# Decoupling the two spins with squares of Cholesky vectors: 6 electrons in 4 orbitals of the azide ion with its N1–N2–N3 angle at 155°

The azide ion (N₃⁻, SMILES [N-]=[N+]=[N-], with its heavy atoms numbered from the left), with its N1–N2–N3 angle set to 155°. Bond lengths in Å: N1–N2, N2–N3 1.16. We keep 6 electrons in 4 localized RHF/6-31G* orbitals, and freeze the other 16. Filled in the mean field: 1 = sp(N1), 2 = π(N1–N2), 3 = π(N2–N3). Empty: 4 = π*(N1–N2–N3). The exchange integrals (pq|pq) listed below are rounded up, to keep the repulsion positive.

H = Σ h_pq E_pq + ½ Σ (pq|rs) (E_pq E_rs − δ_qr E_ps), where E_pq = a†_p↑ a_q↑ + a†_p↓ a_q↓. It is defined by these rounded integrals, in millihartree, with h_pq = h_qp and (pq|rs) = (qp|rs) = (rs|pq). Any others are zero.
h11 = −2613, h22 = −2407, h33 = −1907, h44 = −1838, h23 = −171, h24 = −160, h34 = 250
(11|11) = 737, (11|22) = 520, (11|33) = 241, (11|44) = 403, (22|22) = 556, (22|33) = 335, (22|44) = 472, (33|33) = 556, (33|44) = 472, (44|44) = 526
(12|12) = 61, (13|13) = 5, (14|14) = 40, (23|23) = 31, (24|24) = 125, (34|34) = 125
(11|23) = −24, (11|24) = 152, (11|34) = −83, (22|23) = 19, (22|24) = 60, (22|34) = −99, (33|23) = 19, (33|24) = −99, (33|34) = 60, (44|23) = 32, (44|24) = −40, (44|34) = −40
(12|13) = −15, (12|14) = 47, (13|14) = −13, (23|24) = −42, (23|34) = −42, (24|34) = −7

Proved bounds are rounded outwards, and the gaps between them come from the printed numbers. Means, estimates and other approximate numbers below are rounded one at a time, so a list of them can miss its exact total in the last digit, and one that shows as zero may just be small. The bounds and gains that are used to compare choices come from unrounded coefficients, so a proof with rounded ones can differ from them. Choices that are combined are tuned again together, so their gains do not simply add.

The aim is to bound the lowest energy E of 6 electrons from below. Every level has a state with three electrons of each spin. One spin then has 4 states, against 16 for both together. So the plan is to pay for the repulsion between opposite spins with squares, and to solve what is left for each spin exactly.

## A trial state

H is small enough to diagonalize numerically, so we use the ground state and its energy to choose a short trial state, allowing up to seven configurations and 26 determinants in all. For an upper bound, mix these configurations, where |2↑↓2⟩ means a†_1↑ a†_1↓ a†_2↑ a†_3↓ a†_4↑ a†_4↓ acting on the vacuum, and so on:
φ1 = |2220⟩
φ2 = |2022⟩
φ3 = |2202⟩
φ4 = |2↑↓2⟩ − |2↓↑2⟩
φ5 = |0222⟩
φ6 = |2↑2↓⟩ − |2↓2↑⟩
The determinant |2220⟩ has the energy −2·2613 − 2·2407 − 2·1907 + 737 + 556 + 556 + 4·520 + 4·241 + 4·335 − 2·61 − 2·5 − 2·31 = −7815. By the Slater–Condon rules, the lower triangle of ⟨φi|H + 7815|φj⟩ is
φ1: 0
φ2: 125, 1042
φ3: 125, 31, 1046
φ4: 14, −228, −228, 1708
φ5: 40, 61, 5, 30, 1703
φ6: 2, −198, 84, −204, −94, 1154
Take ψ = 50 φ1 − 6 φ2 − 6 φ3 − 2 φ4 − φ5 − φ6. Then ⟨ψ|H + 7815|ψ⟩ = −82315 and ⟨ψ|ψ⟩ = 2583, so E ≤ −7815 − 82315/2583 ≤ −7846.8.

## The repulsion between the spins

For one spin, let δn1 be the occupation of orbital 1 less its value in φ1, let T12 = a†_1 a_2 + a†_2 a_1, and so on, and let X_pq be δn_p for p = q and T_pq for p < q. Then
H = −4041 + H↑ + H↓ + C, with C = Σ (pq|rs) X_pq↑ X_rs↓.
Here H↑ has all the terms that act only on up electrons, along with the mean field of the down electrons in φ1, and likewise H↓. Eliminate δn4, since the δn add up to zero, and factorize C by Cholesky's method, each time taking the largest remaining diagonal element among the T that excite φ1. With the vectors rounded, and their weights lowered to keep the rest positive,
C = 123 L1↑ L1↓ + 123 L2↑ L2↓ + 39 L3↑ L3↓ + C′
L1 = T24 + 1.54 δn1 + 0.8 δn2 − 0.47 δn3 − 0.34 T23 − 0.06 T34
L2 = T34 − 0.25 δn1 − 0.43 δn2 + 0.77 δn3 − 0.36 T23
L3 = T14 + 1.18 T12 − 0.33 T13
Exact elimination shows that the matrix of C′ is positive too, so C′ is a sum of more such terms.

## The plain squares

The square (L↑ + L↓)² shows that L↑ L↓ ≥ −½ L↑² − ½ L↓². Using this for every term cancels the repulsion within each spin too, and leaves each spin the one-electron operator
F = −2032 − 38.5 δn1 + 28.5 δn2 − 1.5 δn3 + 448 δn4 − 151 T23 + 53.5 T24 + 23.5 T34
Its lowest eigenvalue, rounded down and checked in exact arithmetic, gives Onsager's bound, E ≥ −4041 − 2·2038.8 = −8118.6, which is about 271.8 below the upper bound. In φ1, each T_ia from a filled to an empty orbital has ⟨T_ia²⟩ = 1, so these squares have the mean Σ (ia|ia) = 40 + 125 + 125 = 290.

## Squares that nearly vanish

Let A be the anti-Hermitian partner of L, with a†_i a_a − a†_a a_i in place of each such T_ia, and no other terms. Then L + A annihilates φ1. For any w > 0 and any y,
w |L↑ + y A↑ + L↓/4w|² = ½ L↑ L↓ + w |L↑ + y A↑|² + L↓²/16w,
where |B|² = B†B, and the same square with the spins exchanged pays for the other half. The plain square has w = ¼ and y = 0. With y near 1, a larger w lowers φ1 less, but lowers the state that L excites more. Suppose that L has the weight K, and that the state excited by its first T lies Δ above φ1 in F. If nothing else mattered, the best values would be w = √(Δ² + K²)/4K and y = Δ/√(Δ² + K²), and would raise the bound by K + Δ − √(Δ² + K²).

That estimate takes each vector alone, and ignores all other states and terms. The last column is what each really adds to those above it, with every w and y tuned (computed, not proved).

| vector | K | Δ | estimated w | estimated gain | computed gain |
| --- | --- | --- | --- | --- | --- |
| L1 | 123 | 419.5 | 0.9 | 105.3 | 106.9 |
| L2 | 123 | 449.5 | 0.9 | 106.5 | 61.9 |
| L3 | 39 | 486.5 | 3.1 | 37.4 | 46.8 |

Treat L1, L2 and L3, and keep the plain squares for the rest. Each spin is then left with the matrix F − Σ K (w |L + y A|² + L²/16w − ½ L²). Rounding can spoil the best w and y, so for a proof we tune them three times, with different safety margins, and keep the best rounded set.
Tuning gives (w, y) = (0.42, 0.9) for L1, (w, y) = (0.46, 0.84) for L2 and (w, y) = (0.72, 1.12) for L3. With one spin's occupations written in a row, the diagonal elements of its matrix are then about
1110: −1930, 1101: −1742, 1011: −1783, 0111: −1694
Its lowest eigenvector has a weight of about 0.87 on the mean field, and its lowest eigenvalue is at least −1931.4. So E ≥ −4041 − 2·1931.4 = −7903.8.

The lower bound is at most 57.0 below the upper bound. Evaluating each nonnegative part in ψ shows where that slack lies.

| part | slack |
| --- | --- |
| the squares for L1 | 19.0 |
| the squares for L2 | 17.4 |
| the squares for L3 | 8.2 |
| the plain squares for the rest of C | 6.2 |
| each spin's matrix, above its lowest eigenvalue | 6.2 |

We also tried measuring each X in the squares from a new centre, found by a numerical search. A proof with the new centres raises the bound by only about 4.8, so keep the simpler one.

## Result

So −7903.8 ≤ E ≤ −7846.8 is proved for this Hamiltonian. The window is 57.0 millihartree wide, against the 31.8 by which the upper bound lies below the mean-field determinant. Diagonalizing in floating point gives E ≈ −7847.2, which isn't part of the proof.

# The same method for 4 electrons in 4 orbitals of disilene with its Si1–Si2 bond stretched to 2.95 Å

Disilene (H₄Si₂, SMILES [SiH2]=[SiH2], with its heavy atoms numbered from the left), with its Si1–Si2 bond stretched from 2.20 to 2.95 Å. We keep 4 electrons in 4 localized RHF/def2-SVP orbitals, and freeze the other 28. Filled in the mean field: 1 = σ(Si1–Si2), 2 = sp(Si1) − sp(Si2). Empty: 3 = π*(Si1–Si2), 4 = σ*(Si1–Si2). The exchange integrals (pq|pq) listed below are rounded up, to keep the repulsion positive.

H = Σ h_pq E_pq + ½ Σ (pq|rs) (E_pq E_rs − δ_qr E_ps), where E_pq = a†_p↑ a_q↑ + a†_p↓ a_q↓. It is defined by these rounded integrals, in units of 10 millihartree, with h_pq = h_qp and (pq|rs) = (qp|rs) = (rs|pq). Any others are zero.
h11 = −141, h22 = −117, h33 = −100, h44 = −99, h13 = 6, h24 = −8
(11|11) = 38, (11|22) = 31, (11|33) = 28, (11|44) = 32, (22|22) = 31, (22|33) = 28, (22|44) = 27, (33|33) = 28, (33|44) = 27, (44|44) = 31
(12|12) = 9, (13|13) = 4, (14|14) = 6, (23|23) = 8, (24|24) = 3, (34|34) = 7
(11|13) = −3, (11|24) = 5, (22|13) = 1, (22|24) = 2, (33|24) = 1, (44|13) = −3, (44|24) = 3
(12|14) = 4, (12|23) = 6, (12|34) = −4, (13|24) = −1, (14|23) = 1, (14|34) = −4, (23|34) = −4

The aim is to bound the lowest energy E of 4 electrons from below. Every level has a state with two electrons of each spin. One spin then has 6 states, against 36 for both together.

## A trial state

H is small enough to diagonalize numerically, so we use the ground state and its energy to choose a short trial state, allowing up to seven configurations and 26 determinants in all. For an upper bound, mix these configurations, where |2↑0↓⟩ means a†_1↑ a†_1↓ a†_2↑ a†_4↓ acting on the vacuum, and so on:
φ1 = |2200⟩
φ2 = |2020⟩
φ3 = |0202⟩
φ4 = |↑↑↓↓⟩ − |↑↓↓↑⟩ − |↓↑↑↓⟩ + |↓↓↑↑⟩
φ5 = |2↑0↓⟩ − |2↓0↑⟩
φ6 = |0022⟩
φ7 = |↑2↓0⟩ − |↓2↑0⟩
The determinant |2200⟩ has the energy −2·141 − 2·117 + 38 + 31 + 4·31 − 2·9 = −341. By the Slater–Condon rules, the lower triangle of ⟨φi|H + 341|φj⟩ is
φ1: 0
φ2: 8, 29
φ3: 6, 0, 73
φ4: 6, −6, −6, 196
φ5: 0, −8, −8, 0, 44
φ6: 0, 6, 8, 6, 0, 96
φ7: −2, −12, −8, 0, 4, 0, 60
Take ψ = 50 φ1 − 14 φ2 − 5 φ3 − 2 φ4 − 3 φ5 + φ6 − φ7. Then ⟨ψ|H + 341|ψ⟩ = −8387 and ⟨ψ|ψ⟩ = 2758, so E ≤ −341 − 8387/2758 ≤ −344.04.

## The repulsion between the spins

For one spin, let δn1 be the occupation of orbital 1 less its value in φ1, let T12 = a†_1 a_2 + a†_2 a_1, and so on, and let X_pq be δn_p for p = q and T_pq for p < q. Then
H = −131 + H↑ + H↓ + C, with C = Σ (pq|rs) X_pq↑ X_rs↓.
Eliminate δn4, since the δn add up to zero, and factorize C by Cholesky's method, each time taking the largest remaining diagonal element among the T that excite φ1. With the vectors rounded, and their weights lowered to keep the rest positive,
C = 7.9 L1↑ L1↓ + 5.8 L2↑ L2↓ + 3.9 L3↑ L3↓ + 2.7 L4↑ L4↓ + C′
L1 = T23 + 0.75 T12 + 0.13 T14 − 0.5 T34
L2 = T14 + 0.55 T12 − 0.59 T34
L3 = T13 + δn2 + 0.75 δn3 − 0.25 T24
L4 = T24 + 0.73 δn1 − 0.01 δn2 − 0.46 δn3 − 0.01 T13
Exact elimination shows that the matrix of C′ is positive too, so C′ is a sum of more such terms.

## The plain squares

The square (L↑ + L↓)² shows that L↑ L↓ ≥ −½ L↑² − ½ L↓². Using this for every term cancels the repulsion within each spin too, and leaves each spin the one-electron operator
F = −115.5 − 31.5 δn1 − 18.5 δn2 − 11.5 δn3 − 4.5 δn4 + 2.5 T13 + 3.5 T24
Its lowest eigenvalue, rounded down and checked in exact arithmetic, gives Onsager's bound, E ≥ −131 − 2·116.64 = −364.28, which is about 20.24 below the upper bound. In φ1, each T_ia from a filled to an empty orbital has ⟨T_ia²⟩ = 1, so these squares have the mean Σ (ia|ia) = 4 + 6 + 8 + 3 = 21.

## Squares that nearly vanish

The last column is what each really adds to those above it, with every w and y tuned (computed, not proved).

| vector | K | Δ | estimated w | estimated gain | computed gain |
| --- | --- | --- | --- | --- | --- |
| L1 | 7.9 | 7 | 0.3 | 4.34 | 5.66 |
| L2 | 5.8 | 27 | 1.2 | 5.18 | 4.97 |
| L3 | 3.9 | 20 | 1.3 | 3.52 | 1.92 |
| L4 | 2.7 | 14 | 1.3 | 2.44 | 0.90 |

Treat L1, L2, L3 and L4, and keep the plain squares for the rest.
Tuning gives (w, y) = (0.27, 0.51) for L1, (w, y) = (0.59, 1.13) for L2, (w, y) = (0.49, 0.75) for L3 and (w, y) = (0.39, 0.82) for L4. With one spin's occupations written in a row, the diagonal elements of its matrix are then about
1100: −109.3, 1010: −109.8, 0110: −100.1, 1001: −104.2, 0101: −101.0, 0011: −105.0
Its lowest eigenvector has a weight of about 0.90 on the mean field, and its lowest eigenvalue is at least −109.93. So E ≥ −131 − 2·109.93 = −350.86.

The lower bound is at most 6.82 below the upper bound.

| part | slack |
| --- | --- |
| the squares for L1 | 1.78 |
| the squares for L2 | 0.81 |
| the squares for L3 | 1.04 |
| the squares for L4 | 1.07 |
| the plain squares for the rest of C | 1.23 |
| each spin's matrix, above its lowest eigenvalue | 0.88 |
| rounding of the total and of the rows above | 0.01 |

## Recentring

Each spin can now move away from the mean field without paying for the repulsion between the two spins' displacements. To make it pay, measure each X from a new centre x. Then
C = Σ (pq|rs) [(X↑ − x)_pq (X↓ − x)_rs + x_pq (X↑ + X↓ − x)_rs].
Treat the first term as before, with the same A, and give each spin its own linear term and half of the constant. The best centres are the means of the X in the lowest state, or mixture of states, that results.

In the present eigenvector, the largest means are about −0.09 for δn2, −0.22 for T13 and −0.54 for T24. A numerical search leads to the centres −0.02 for δn1, −0.23 for δn2, 0.22 for δn3, 0.03 for δn4, −0.05 for T13 and −0.14 for T24.
Tuning gives (w, y) = (0.3, 0.58) for L1, (w, y) = (0.59, 1.01) for L2, (w, y) = (0.65, 0.78) for L3 and (w, y) = (0.64, 0.92) for L4. With one spin's occupations written in a row, the diagonal elements of its matrix are then about
1100: −109.1, 1010: −109.1, 0110: −100.8, 1001: −106.0, 0101: −97.4, 0011: −105.8
Its lowest eigenvector has a weight of about 0.00 on the mean field, and its lowest eigenvalue is at least −109.19. So E ≥ −131 − 2·109.19 = −349.38.

The lower bound is at most 5.34 below the upper bound.

| part | slack |
| --- | --- |
| the squares for L1 | 1.35 |
| the squares for L2 | 0.73 |
| the squares for L3 | 0.85 |
| the squares for L4 | 0.69 |
| the plain squares for the rest of C | 1.31 |
| each spin's matrix, above its lowest eigenvalue | 0.41 |

## Result

So −349.38 ≤ E ≤ −344.04 is proved for this Hamiltonian. The window is 5.34 wide (about 53 millihartree), against the 3.04 by which the upper bound lies below the mean-field determinant. Diagonalizing in floating point gives E ≈ −344.16, which isn't part of the proof.

# The same method for two empty orbitals and two lone pairs of disilene with its Si1–Si2 bond stretched to 3.50 Å

Disilene (H₄Si₂, SMILES [SiH2]=[SiH2], with its heavy atoms numbered from the left), with its Si1–Si2 bond stretched from 2.20 to 3.50 Å. We keep 4 electrons in 4 localized RHF/def2-SVP orbitals, and freeze the other 28. Filled in the mean field: 1 = sp(Si2), 2 = sp(Si1). Empty: 3 = p(Si1), 4 = p(Si2). The exchange integrals (pq|pq) listed below are rounded up, to keep the repulsion positive.

H = Σ h_pq E_pq + ½ Σ (pq|rs) (E_pq E_rs − δ_qr E_ps), where E_pq = a†_p↑ a_q↑ + a†_p↓ a_q↓. It is defined by these rounded integrals, in units of 10 millihartree, with h_pq = h_qp and (pq|rs) = (qp|rs) = (rs|pq). Any others are zero.
h11 = −122, h22 = −122, h33 = −95, h44 = −95, h12 = −6, h14 = 6, h23 = −6, h34 = 1
(11|11) = 43, (11|22) = 20, (11|33) = 19, (11|44) = 35, (22|22) = 43, (22|33) = 35, (22|44) = 19, (33|33) = 37, (33|44) = 17, (44|44) = 37
(12|12) = 1, (13|13) = 2, (14|14) = 6, (23|23) = 6, (24|24) = 2, (34|34) = 1
(11|13) = −5, (11|23) = 3, (11|24) = −3, (22|13) = 3, (22|14) = −3, (22|24) = 5, (33|13) = 3, (33|14) = −2, (33|23) = 1, (33|24) = 3, (44|13) = −3, (44|14) = −1, (44|23) = 2, (44|24) = −3
(12|14) = −1, (12|23) = 1, (13|24) = 1, (14|34) = −1, (23|34) = 1

The aim is to bound the lowest energy E of 4 electrons from below. Every level has a state with two electrons of each spin. One spin then has 6 states, against 36 for both together.

## A trial state

H is small enough to diagonalize numerically, so we use the ground state and its energy to choose a short trial state, allowing up to seven configurations and 26 determinants in all. For an upper bound, mix these configurations, where |↑↓20⟩ means a†_1↑ a†_2↓ a†_3↑ a†_3↓ acting on the vacuum, and so on:
φ1 = |2200⟩
φ2 = |2020⟩ + |0202⟩
φ3 = |↑↑↓↓⟩ + |↑↓↑↓⟩ − 2|↑↓↓↑⟩ − 2|↓↑↑↓⟩ + |↓↑↓↑⟩ + |↓↓↑↑⟩
φ4 = |↑↓20⟩ − |↓↑20⟩ + |↑↓02⟩ − |↓↑02⟩
φ5 = |2002⟩ + |0220⟩
φ6 = |0022⟩
The determinant |2200⟩ has the energy −2·122 − 2·122 + 43 + 43 + 4·20 − 2·1 = −324. By the Slater–Condon rules, the lower triangle of ⟨φi|H + 324|φj⟩ is
φ1: 0
φ2: 12, 84
φ3: −6, 0, 312
φ4: 0, −24, 12, 196
φ5: 4, 4, −12, −24, 196
φ6: 0, 12, −6, 0, 4, 84
Take ψ = 50 φ1 − 7 φ2 + φ3 − φ4 − φ5 + φ6. Then ⟨ψ|H + 324|ψ⟩ = −5012 and ⟨ψ|ψ⟩ = 2617, so E ≤ −324 − 5012/2617 ≤ −325.91.

## The repulsion between the spins

For one spin, let δn1 be the occupation of orbital 1 less its value in φ1, let T12 = a†_1 a_2 + a†_2 a_1, and so on, and let X_pq be δn_p for p = q and T_pq for p < q. Then
H = −126 + H↑ + H↓ + C, with C = Σ (pq|rs) X_pq↑ X_rs↓.
Eliminate δn4, since the δn add up to zero, and factorize C by Cholesky's method, each time taking the largest remaining diagonal element among the T that excite φ1. With the vectors rounded, and their weights lowered to keep the rest positive,
C = 5.9 L1↑ L1↓ + 5.9 L2↑ L2↓ + 1.9 L3↑ L3↓ + 1.5 L4↑ L4↓ + C′
L1 = T14 + 0.17 δn1 − 0.33 δn2 − 0.17 δn3 − 0.17 T12 − 0.17 T34
L2 = T23 + 0.17 δn1 − 0.33 δn2 − 0.17 δn3 + 0.17 T12 + 0.17 T34
L3 = T13 − δn1 + 3 δn2 + 3 δn3 + 0.5 T24
L4 = T24 + 0.62 δn1 + 3.38 δn2 + 2.07 δn3 + 0.03 T13
Exact elimination shows that the matrix of C′ is positive too, so C′ is a sum of more such terms.

## The plain squares

The square (L↑ + L↓)² shows that L↑ L↓ ≥ −½ L↑² − ½ L↓². Using this for every term cancels the repulsion within each spin too, and leaves each spin the one-electron operator
F = −107 − 22 δn1 − 22 δn2 − 10 δn3 − 10 δn4 − 6 T12 − 3 T13 + 0.5 T14 − 0.5 T23 + 3 T24 + T34
Its lowest eigenvalue, rounded down and checked in exact arithmetic, gives Onsager's bound, E ≥ −126 − 2·108.5 = −343, which is about 17.09 below the upper bound. In φ1, each T_ia from a filled to an empty orbital has ⟨T_ia²⟩ = 1, so these squares have the mean Σ (ia|ia) = 2 + 6 + 6 + 2 = 16.

## Squares that nearly vanish

The last column is what each really adds to those above it, with every w and y tuned (computed, not proved).

| vector | K | Δ | estimated w | estimated gain | computed gain |
| --- | --- | --- | --- | --- | --- |
| L1 | 5.9 | 12 | 0.6 | 4.53 | 2.14 |
| L2 | 5.9 | 12 | 0.6 | 4.53 | 1.62 |
| L3 | 1.9 | 12 | 1.6 | 1.75 | 4.49 |
| L4 | 1.5 | 12 | 2.0 | 1.41 | 1.55 |

Treat L1, L2, L3 and L4, and keep the plain squares for the rest.
Tuning gives (w, y) = (0.31, 0.58) for L1, (w, y) = (0.31, 0.56) for L2, (w, y) = (0.28, 1.02) for L3 and (w, y) = (0.28, 1) for L4. With one spin's occupations written in a row, the diagonal elements of its matrix are then about
1100: −103.1, 1010: −96.3, 0110: −96.2, 1001: −96.3, 0101: −96.4, 0011: −91.8
Its lowest eigenvector has a weight of about 0.75 on the mean field, and its lowest eigenvalue is at least −103.6. So E ≥ −126 − 2·103.6 = −333.2.

The lower bound is at most 7.29 below the upper bound.

| part | slack |
| --- | --- |
| the squares for L1 | 1.58 |
| the squares for L2 | 1.64 |
| the squares for L3 | 0.91 |
| the squares for L4 | 0.75 |
| the plain squares for the rest of C | 0.96 |
| each spin's matrix, above its lowest eigenvalue | 1.43 |
| rounding of the total and of the rows above | 0.02 |

## Recentring

Each spin can now move away from the mean field without paying for the repulsion between the two spins' displacements. To make it pay, measure each X from a new centre x.

In the present eigenvector, the largest means are about 0.25 for δn4, 0.51 for T14 and −0.68 for T24. A numerical search leads to the centres −0.13 for δn1, −0.13 for δn2, 0.13 for δn3, 0.13 for δn4, 0.24 for T12, 0.12 for T13, −0.01 for T23, −0.09 for T24 and −0.24 for T34.
Tuning gives (w, y) = (0.42, 0.8) for L1, (w, y) = (0.45, 0.83) for L2, (w, y) = (0.32, 0.92) for L3 and (w, y) = (0.35, 1.1) for L4. With one spin's occupations written in a row, the diagonal elements of its matrix are then about
1100: −102.3, 1010: −97.8, 0110: −94.1, 1001: −95.8, 0101: −96.7, 0011: −94.8
Its lowest eigenvector has a weight of about 0.00 on the mean field, and its lowest eigenvalue is at least −102.48. So E ≥ −126 − 2·102.48 = −330.96.

The lower bound is at most 5.05 below the upper bound.

| part | slack |
| --- | --- |
| the squares for L1 | 0.67 |
| the squares for L2 | 0.55 |
| the squares for L3 | 0.92 |
| the squares for L4 | 0.91 |
| the plain squares for the rest of C | 1.42 |
| each spin's matrix, above its lowest eigenvalue | 0.58 |

## Result

So −330.96 ≤ E ≤ −325.91 is proved for this Hamiltonian. The window is 5.05 wide (about 50 millihartree), against the 1.91 by which the upper bound lies below the mean-field determinant. Diagonalizing in floating point gives E ≈ −325.97, which isn't part of the proof.

# The same method for two empty orbitals and two lone pairs of disilene with its Si1–Si2 bond stretched to 5.05 Å

Disilene (H₄Si₂, SMILES [SiH2]=[SiH2], with its heavy atoms numbered from the left), with its Si1–Si2 bond stretched from 2.20 to 5.05 Å. We keep 4 electrons in 4 localized RHF/def2-SVP orbitals, and freeze the other 28. Filled in the mean field: 1 = sp(Si2), 2 = sp(Si1). Empty: 3 = p(Si1), 4 = p(Si2). The exchange integrals (pq|pq) listed below are rounded up, to keep the repulsion positive.

H = Σ h_pq E_pq + ½ Σ (pq|rs) (E_pq E_rs − δ_qr E_ps), where E_pq = a†_p↑ a_q↑ + a†_p↓ a_q↓. It is defined by these rounded integrals, in units of 10 millihartree, with h_pq = h_qp and (pq|rs) = (qp|rs) = (rs|pq). Any others are zero.
h11 = −109, h22 = −109, h33 = −85, h44 = −85, h14 = 3, h23 = −3
(11|11) = 44, (11|22) = 13, (11|33) = 12, (11|44) = 36, (22|22) = 44, (22|33) = 36, (22|44) = 12, (33|33) = 37, (33|44) = 11, (44|44) = 37
(13|13) = 1, (14|14) = 7, (23|23) = 7, (24|24) = 1
(11|13) = −1, (11|23) = 1, (11|24) = −1, (22|13) = 1, (22|14) = −1, (22|24) = 1, (33|13) = 1, (33|14) = −1, (33|24) = 1, (44|13) = −1, (44|23) = 1, (44|24) = −1

The aim is to bound the lowest energy E of 4 electrons from below. Every level has a state with two electrons of each spin. One spin then has 6 states, against 36 for both together.

## A trial state

H is small enough to diagonalize numerically, so we use the ground state and its energy to choose a short trial state, allowing up to seven configurations and 26 determinants in all. For an upper bound, mix these configurations, where |↑20↓⟩ means a†_1↑ a†_2↑ a†_2↓ a†_4↓ acting on the vacuum, and so on:
φ1 = |2200⟩
φ2 = |2020⟩ + |0202⟩
φ3 = |2↑↓0⟩ − |2↓↑0⟩ − |↑20↓⟩ + |↓20↑⟩
φ4 = |2↑0↓⟩ − |2↓0↑⟩ − |↑2↓0⟩ + |↓2↑0⟩
φ5 = |0022⟩
The determinant |2200⟩ has the energy −2·109 − 2·109 + 44 + 44 + 4·13 = −296. By the Slater–Condon rules, the lower triangle of ⟨φi|H + 296|φj⟩ is
φ1: 0
φ2: 14, 70
φ3: −4, −4, 80
φ4: −4, 0, 0, 128
φ5: 0, 14, 0, 0, 74
Take ψ = 100 φ1 − 19 φ2 + 4 φ3 + 3 φ4 + 3 φ5. Then ⟨ψ|H + 296|ψ⟩ = −31420 and ⟨ψ|ψ⟩ = 10831, so E ≤ −296 − 31420/10831 ≤ −298.90.

## The repulsion between the spins

For one spin, let δn1 be the occupation of orbital 1 less its value in φ1, let T12 = a†_1 a_2 + a†_2 a_1, and so on, and let X_pq be δn_p for p = q and T_pq for p < q. Then
H = −114 + H↑ + H↓ + C, with C = Σ (pq|rs) X_pq↑ X_rs↓.
Eliminate δn4, since the δn add up to zero, and factorize C by Cholesky's method, each time taking the largest remaining diagonal element among the T that excite φ1. With the vectors rounded, and their weights lowered to keep the rest positive,
C = 6.9 L1↑ L1↓ + 6.9 L2↑ L2↓ + 0.9 L3↑ L3↓ + 0.9 L4↑ L4↓ + C′
L1 = T14 − 0.14 δn2 − 0.14 δn3
L2 = T23 − 0.14 δn2 − 0.14 δn3
L3 = T13 + 2 δn2 + 2 δn3
L4 = T24 + 2 δn2 + 2 δn3
Exact elimination shows that the matrix of C′ is positive too, so C′ is a sum of more such terms.

## The plain squares

The square (L↑ + L↓)² shows that L↑ L↓ ≥ −½ L↑² − ½ L↓². Using this for every term cancels the repulsion within each spin too, and leaves each spin the one-electron operator
F = −99 − 21 δn1 − 21 δn2 − 11.5 δn3 − 11.5 δn4 + T14 − T23
Its lowest eigenvalue, rounded down and checked in exact arithmetic, gives Onsager's bound, E ≥ −114 − 2·99.21 = −312.42, which is about 13.52 below the upper bound. In φ1, each T_ia from a filled to an empty orbital has ⟨T_ia²⟩ = 1, so these squares have the mean Σ (ia|ia) = 1 + 7 + 7 + 1 = 16.

## Squares that nearly vanish

The last column is what each really adds to those above it, with every w and y tuned (computed, not proved).

| vector | K | Δ | estimated w | estimated gain | computed gain |
| --- | --- | --- | --- | --- | --- |
| L1 | 6.9 | 9.5 | 0.4 | 4.66 | 3.59 |
| L2 | 6.9 | 9.5 | 0.4 | 4.66 | 3.59 |
| L3 | 0.9 | 9.5 | 2.7 | 0.86 | 0.34 |
| L4 | 0.9 | 9.5 | 2.7 | 0.86 | 0.45 |

Treat L1, L2, L3 and L4, and keep the plain squares for the rest.
Tuning gives (w, y) = (0.35, 0.69) for L1, (w, y) = (0.35, 0.69) for L2, (w, y) = (0.69, 0.8) for L3 and (w, y) = (0.69, 0.8) for L4. With one spin's occupations written in a row, the diagonal elements of its matrix are then about
1100: −94.3, 1010: −92.2, 0110: −92.8, 1001: −92.8, 0101: −92.2, 0011: −92.6
Its lowest eigenvector has a weight of about 0.42 on the mean field, and its lowest eigenvalue is at least −95.24. So E ≥ −114 − 2·95.24 = −304.48.

The lower bound is at most 5.58 below the upper bound.

| part | slack |
| --- | --- |
| the squares for L1 | 0.93 |
| the squares for L2 | 0.93 |
| the squares for L3 | 0.17 |
| the squares for L4 | 0.17 |
| the plain squares for the rest of C | 1.63 |
| each spin's matrix, above its lowest eigenvalue | 1.76 |
| rounding of the total and of the rows above | −0.01 |

## Recentring

Each spin can now move away from the mean field without paying for the repulsion between the two spins' displacements. To make it pay, measure each X from a new centre x.

In the present eigenvector, the largest means are about −0.41 for δn1, −0.85 for T14 and 0.85 for T23. A numerical search leads to the centres −0.09 for δn1, −0.09 for δn2, 0.09 for δn3, 0.09 for δn4, −0.11 for T13, −0.06 for T14, 0.06 for T23 and 0.11 for T24.
Tuning gives (w, y) = (0.44, 0.81) for L1, (w, y) = (0.44, 0.81) for L2, (w, y) = (0.42, 0.74) for L3 and (w, y) = (0.42, 0.74) for L4. With one spin's occupations written in a row, the diagonal elements of its matrix are then about
1100: −93.9, 1010: −93.2, 0110: −89.2, 1001: −89.2, 0101: −93.2, 0011: −93.6
Its lowest eigenvector has a weight of about 0.97 on the mean field, and its lowest eigenvalue is at least −93.97. So E ≥ −114 − 2·93.97 = −301.94.

The lower bound is at most 3.04 below the upper bound.

| part | slack |
| --- | --- |
| the squares for L1 | 0.35 |
| the squares for L2 | 0.35 |
| the squares for L3 | 0.26 |
| the squares for L4 | 0.26 |
| the plain squares for the rest of C | 1.68 |
| each spin's matrix, above its lowest eigenvalue | 0.14 |

## Result

So −301.94 ≤ E ≤ −298.90 is proved for this Hamiltonian. The window is 3.04 wide (about 30 millihartree), against the 2.9 by which the upper bound lies below the mean-field determinant. Diagonalizing in floating point gives E ≈ −298.93, which isn't part of the proof.